Anisotropic chiral Rabi model: fifth level of a sector

A doublet (σz = ±1, σ₊ = σ₋† = |↑⟩⟨↓|) couples to untruncated oscillators a and b. In units of a's quantum,
H = a†a + b†b + 0.1σz + 0.8(aσ₊ + a†σ₋) + (b†σ₊ + bσ₋).
Enclose the fifth-lowest eigenvalue E among the states that H connects to |0,0,↓⟩ (no quanta in a, none in b).

Bounds are rounded outwards (lower ones down, upper ones up). Gaps come from the printed numbers.

aσ₊ annihilates |0,0,↓⟩, and b†σ₊ and a†σ₋ alternately generate |0,0,↓⟩, |0,1,↑⟩, |1,1,↓⟩, |1,2,↑⟩, |2,2,↓⟩, …. In this chain d(n) = ⟨n|H|n⟩ and β(n) = ⟨n−1|H|n⟩², counting sites from 0.
|j,j,↓⟩: d(2j) = j + j − 0.1 = 2j − 0.1, β(2j) = 0.64j.
|j,j+1,↑⟩: d(2j+1) = j + (j+1) + 0.1 = 2j + 1.1, β(2j+1) = j+1.
Thus d = −0.1, 1.1, 1.9, 3.1, 3.9, 5.1, 5.9, 7.1, … and β = 0, 1, 0.64, 2, 1.28, 3, 1.92, 4, ….

For any weight q > 0, a link can lower the energy by at most qψ(n)² + (β/q)ψ(n−1)², by a completed square. So H ≥ diag R, with R(n) = d(n) − q(n) − β(n+1)/q(n+1) and q(0) = 0. For the tail, q(2j) = 0.5j and q(2j+1) = 0.5(j+1) give
R(2j) = 2j − 0.1 − 0.5j − 2 = 1.5j − 2.1,
R(2j+1) = 2j + 1.1 − 0.5(j+1) − 1.28 = 1.5j − 0.68.
Beyond site 11, R(n) ≥ R(12) = 6.9 ≥ x = 3.72, so there the pivots of H − x, eliminated inwards by p(n) = d(n) − x − β(n+1)/p(n+1), are at least q(n). From q(12) = 3, rounding down:
p(11): 7.38 − 3.84/3 → 6.1
p(10): 6.18 − 6/6.1 → 5.196
p(9): 5.38 − 3.2/5.196 → 4.764
p(8): 4.18 − 5/4.764 → 3.13
p(7): 3.38 − 2.56/3.13 → 2.562
p(6): 2.18 − 4/2.562 → 0.618
p(5): 1.38 − 1.92/0.618 → −1.727
p(4): 0.18 + 3/1.727 → 1.917
p(3): −0.62 − 1.28/1.917 → −1.288
p(2): −1.82 + 2/1.288 → −0.268
p(1): −2.62 + 0.64/0.268 → −0.232
p(0): −3.82 + 1/0.232 → 0.49
With four negative pivots, Sylvester's law of inertia allows at most four levels below x, so E ≥ 3.72.

Cutting the chain after site 11 can only raise each level (Ritz). At x = 3.722, rounding up:
p(11): 7.378 → 7.378
p(10): 6.178 − 6/7.378 → 5.365
p(9): 5.378 − 3.2/5.365 → 4.782
p(8): 4.178 − 5/4.782 → 3.133
p(7): 3.378 − 2.56/3.133 → 2.561
p(6): 2.178 − 4/2.561 → 0.617
p(5): 1.378 − 1.92/0.617 → −1.733
p(4): 0.178 + 3/1.733 → 1.91
p(3): −0.622 − 1.28/1.91 → −1.292
p(2): −1.822 + 2/1.292 → −0.274
p(1): −2.622 + 0.64/0.274 → −0.286
p(0): −3.822 + 1/0.286 → −0.325
Five are negative, so E < 3.722.

Likewise, with more digits and enough sites to converge, for levels 1 to 6:
level | uncoupled | lower | upper
1 | −0.1 | −0.7488 | −0.7487
2 | 1.1 | 0.5853 | 0.5854
3 | 1.9 | 1.7220 | 1.7221
4 | 3.1 | 2.4291 | 2.4292
5 | 3.9 | 3.7210 | 3.7211
6 | 5.1 | 4.5070 | 4.5071
Levels 3 and 4 stay at least 0.707 apart.

Levels 4 to 6 have the mean spacing D ≈ 1.04. Each row is a separate certificate, whose pivots keep more digits than the worked ones.
last site kept | lower (pivots) | upper (chain cut there) | gap/D | time
4 | 2.32 (tail) | 4.98 | 2.6 | 4 ms
5 | 2.40 (tail) | 4.32 | 1.8 | 3 ms
7 | 3.61 | 3.85 | 0.23 | 4 ms
10 | 3.7192 | 3.7220 | 0.0027 | 4 ms
12 | 3.721047 | 3.721071 | 2.3e-5 | 5 ms
15 | 3.7210631548 | 3.7210631591 | 4.1e-9 | 4 ms
(tail): set by the least R further out.

The uncertified eigenvector's largest weights are 30% on |3,3,↓⟩, 18% on |3,4,↑⟩ and 17% on |1,2,↑⟩, with ⟨a†a⟩ ≈ 2.26, ⟨b†b⟩ ≈ 2.70 and ⟨σz⟩ ≈ −0.113.